The best shape of cluster for the spinless t–V model on the square lattice at n = 1/2

Spinless fermions move on an infinite two-dimensional lattice. The bond vectors, in the lattice basis, are (1,0), (0,1). Each site has four bonds.

  H = Σ_bonds [−t T_ij + V q_i q_j],

with T_ij = c†_i c_j + h.c. and q_i = n_i − ½. Here t = 1 and V = 6. There are n = 1/2 fermions per site, and e is the ground-state energy per site.

Which of these clusters of six sites gives the highest lower bound on e? Sites are named by position, so 10 is the site at (1,0).
  (a) 00 01 02 10 12 20
  (b) 00 01 02 11 20 21
  (c) 02 10 11 12 13 22
  (d) 01 02 10 11 21 22
  (e) 01 02 10 11 12 20
  (f) 00 01 02 10 11 20
  (g) 00 01 02 10 11 21
  (h) 01 02 10 11 12 21
  (i) 00 01 02 10 11 12

Bounds are rounded outwards (lower ones down, upper ones up), and a tiny safety margin can shift even round values. Gaps come from the printed numbers.

Averaging a ground state over the lattice's symmetries keeps its energy and gives equivalent terms equal means. So if a cluster operator h has the same total coefficient, for each type of term, as one cell of H, then e = ⟨h⟩, which is at least the lowest level λ of h over all sectors of particle number. Particle–hole symmetry makes a chemical potential unnecessary. A cluster's means refer to the lowest state of h, or to a mixture if there are several. A cell has two bonds, so with the sites numbered as listed, equal weights are:
cluster | bonds | shape | weight of a bond | of a site
(a) | 12 14 23 35 46 | path | 2/5 | 1/6
(b) | 12 23 24 46 56 | tree | 2/5 | 1/6
(c) | 14 23 34 45 46 | tree | 2/5 | 1/6
(d) | 12 14 34 45 56 | tree | 2/5 | 1/6
(e) | 12 14 25 34 36 45 | 4-ring, two dangling sites | 1/3 | 1/6
(f) | 12 14 23 25 45 46 | 4-ring, two dangling sites | 1/3 | 1/6
(g) | 12 14 23 25 45 56 | 4-ring, two dangling sites | 1/3 | 1/6
(h) | 12 14 25 34 45 46 | 4-ring, two dangling sites | 1/3 | 1/6
(i) | 12 14 23 25 36 45 56 | two 4-rings | 2/7 | 1/6

Upper bounds come from trial states. Uncorrelated sites, filled at random, have energy 0. A Hartree–Fock state in a doubled cell (densities that differ by up to 0.98 on equivalent sites) gives e ≤ −3.1089. Separate strips holding 9/10 of the bonds, in matrix-product states of bond dimension 20, give e ≤ −2.8130. A gap is the distance from a lower bound to −3.1089, relative to the energy 3.1089 gained over the uncorrelated sites.

N lists the particle numbers in one optimal mixture, with uncertified probabilities.
cluster | equal weights | optimized weights | gap | N | seconds
(a) | −3.5287 | −3.3969 | 9.3% | 3 | <0.1
(b) | −3.3523 | −3.2613 | 4.9% | 2 (0.495), 3 (0.007), 4 (0.495), others (0.003) | <0.1
(c) | −3.2913 | −3.1840 | 2.4% | 1 (0.01), 2 (0.49), 4 (0.49), 5 (0.01) | <0.1
(d) | −3.5063 | −3.2577 | 4.8% | 1 (0.01), 3 (0.98), 5 (0.01) | <0.1
(e) | −3.3125 | −3.2157 | 3.4% | 2 (0.016), 3 (0.969), 4 (0.015) | 0.1
(f) | −3.2475 | −3.2137 | 3.4% | 2 (0.49), 3 (0.02), 4 (0.49) | <0.1
(g) | −3.3041 | −3.2003 | 2.9% | 3 | <0.1
(h) | −3.2305 | −3.1663 | 1.8% | 2 (0.50), 4 (0.50) | <0.1
(i) | −3.2543 | −3.1807 | 2.3% | 3 (0.996), others (0.004) | <0.1

Cluster (h) is best either way. More bonds do not settle it: (i) has 7, against 6 in (h). Reweighting helps (d) most, by 0.2486.

The weights of (a) round to
  h = −0.65 T_12 − 0.9(T_14 + T_23)/2 − 0.45(T_35 + T_46)/2 + 4.11 q_1 q_2 + 6.68(q_1 q_4 + q_2 q_3)/2 + 1.21(q_3 q_5 + q_4 q_6)/2.
With 0, 1, 2, … fermions the lowest levels are about 3.00, −1.46, −3.17, −3.397, −3.17, −1.46, 3.00. The proved minimum gives e ≥ −3.3970. A separate certificate, not shown, has less rounded coefficients, and its own minimum over all particle numbers gives −3.3969.

The weights of (i) round to
  h = −0.84(T_12 + T_23 + T_45 + T_56)/4 − 0.59(T_14 + T_36)/2 − 0.57 T_25 + 11.67(q_1 q_2 + q_2 q_3 + q_4 q_5 + q_5 q_6)/4 − 4.25(q_1 q_4 + q_3 q_6)/2 + 4.58 q_2 q_5.
The levels are about 3.00, −2.79, −3.180, −3.181, −3.180, −2.79, 3.00. The proved minimum gives e ≥ −3.1811. A separate certificate with less rounded coefficients gives −3.1807.

For (h), h is the sum over rows of the coefficient times the average of the operators.
operators | equal share | mean at equal shares (uncertified) | optimized coefficient, rounded
T_ij, total −2:
  T_12, T_25 | 1/3 | 0.30 | −0.47
  T_14, T_45 | 1/3 | 0.15 | −0.53
  T_34, T_46 | 1/3 | 0.22 | −1
q_i q_j, total 12:
  q_1 q_2, q_2 q_5 | 1/3 | −0.23 | −0.08
  q_1 q_4, q_4 q_5 | 1/3 | −0.22 | 11.92
  q_3 q_4, q_4 q_6 | 1/3 | −0.24 | 0.16
The levels are about 3.00, −3.166, −3.166, −3.129, −3.166, −3.166, 3.00. The proved minimum gives e ≥ −3.1663. Equal weights let ⟨T_12⟩ exceed ⟨T_14⟩ by 0.15, and the optimum brings both to about 0.17.

The gap 0.0574 of (h) splits among the terms of H by the difference of their uncertified means:
term | coefficient per site | mean in the bound | in the best trial state | part of the gap
T_ij | −2 | 0.1653 | 0.1067 | 0.117
q_i q_j | 12 | −0.2363 | −0.2413 | −0.060

Two shapes can share H, each adding its own λ. Pairing (h) with (a), (b), (c), (d), (e), (f), (g) or (i) gains nothing at this precision.

Result: −3.1663 ≤ e ≤ −3.1089, a gap of 1.8%. The lower bound comes from cluster (h), as worked above.

With V set to zero, the optimized bounds become (a) −1.3334, (b) −1.1548, (c) −1.0001, (d) −1.1548, (e) −1.0001, (f) −1.0001, (g) −1.0001, (h) −1.0001 and (i) −1.0001, so now (c), (e), (f), (g), (h) and (i) tie for best.